Diffusion coefficient of a lattice gas whose particles have two internal states

Each site of an infinite chain is empty (0) or holds one particle, in state X or Y. Strings of adjacent sites change at these rates:
X0 ⇌ 0X: 4 both ways
XY ⇌ YX: 1 both ways
X ⇌ Y: 1/4 both ways
In equilibrium the sites are independent, and 0, X, Y have probabilities 1/3, 1/3, 1/3. Particles are conserved, so there is no gap: if nothing else is conserved, hydrodynamics predicts that a wave of small wave number k relaxes at the rate Dk². Bound the Green–Kubo coefficient D.

Bounds are rounded outwards (lower ones down, upper ones up). Percentages come from the printed bounds, and the one after “at least” is rounded down.

The density is 2/3, and the particle number's variance per site is χ = 2/9. By the Varadhan–Spohn formula, Dχ is the infimum of ΣPc(d + δG)². The sum is over the forward moves, of probability P, rate c and particle displacement d, and δG is the change in any weighted count G of local patterns. G = 0 gives Dχ ≤ (1/9)(4) = 4/9, so D ≤ 2.

Upper bounds. Let N count a pattern, with * for any site. Scaling one count optimally removes b²/A, where b = ΣPc·d·δG and A = ΣPc·δG². For G = N(XY) − N(YX), the flux Pc splits by (d, δG), apart from (0, 0), as (0, −2): 1/81, (0, −1): 11/162, (0, 1): 1/54, (1, 0): 16/81, (1, 1): 16/81, (1, 2): 4/81. The distinct gains from a pattern of up to 3 sites that contains no 0, alone or less its mirror image:
G | b | A | D ≤
N(XY) | 4/27 | 20/81 | 1.600
N(XXY) | 4/81 | 293/2916 | 1.891
N(XY) − N(YX) | 8/27 | 43/81 | 1.256
N(XXY) − N(YXX) | 8/81 | 233/1458 | 1.726
Together, N(XY) − N(YX), N(X*Y) − N(Y*X) and N(XYY) − N(YYX) have A = [[774,−360,222], [−360,774,54], [222,54,233]]/1458 and b = (8/27, 0, 8/81). The weights −A⁻¹b = (−0.814, −0.396, 0.249) remove b·A⁻¹b, and give D ≤ 1.026.

Lower bounds. Take other reversible rates a, of either sign, on the same moves, such that forward minus backward rates in a window equal h(window less its last site) − h(window less its first). Then ΣPa·δG = 0 for every G, and Cauchy–Schwarz gives Dχ ≥ (ΣPad)²/Σ(Pa²/c).
With each rule padded to 2 sites (an odd extra site goes on the right), take a = 1 for X0→0X, 1 for XY→YX, and otherwise 0. Then h = [X], where brackets test a pattern. So Dχ ≥ (1/9)²/(5/36), and D ≥ 2/5.
With each rule padded to 3 sites (an odd extra site goes on the right), take a = 9 for X00→0X0, 9 for X0X→0XX, 9 for X0Y→0XY, 5 for XY0→YX0, 5 for XYX→YXX, 5 for XYY→YXY, 2 for 0XX→0YX, 2 for 0XY→0YY, −2 for XX0→XY0, −2 for YX0→YY0, and otherwise 0. Then h = 9[X*] − 2[XX] − 2[XY] + 2[YX] + 2[YY]. So Dχ ≥ (1)²/(799/108), and D ≥ 486/799.

Optimizing over all patterns, or all such rates, within a window:
sites | independent choices of a | D ≥ | D ≤ | seconds
2 | 1 | 0.4000 | 1.256 | <0.01
3 | 3 | 0.6086 | 1.025 | 0.01
4 | 10 | 0.6460 | 0.9332 | 0.1
5 | 28 | 0.7435 | 0.8965 | 0.6
6 | 87 | 0.7688 | – | 0.6

So 0.7688 ≤ D ≤ 0.8965, a width of 14% of the upper bound. The uncorrelated estimate G = 0 is too high by at least 123%. With the same rates at other densities (a on 5 sites, G on 4):
density | bound from G = 0 | D ≥ | D ≤
2/11 | 2.000 | 1.559 | 1.664
2/5 | 2.000 | 1.141 | 1.309
6/7 | 2.000 | 0.5140 | 0.6986
18/19 | 2.000 | 0.4175 | 0.5959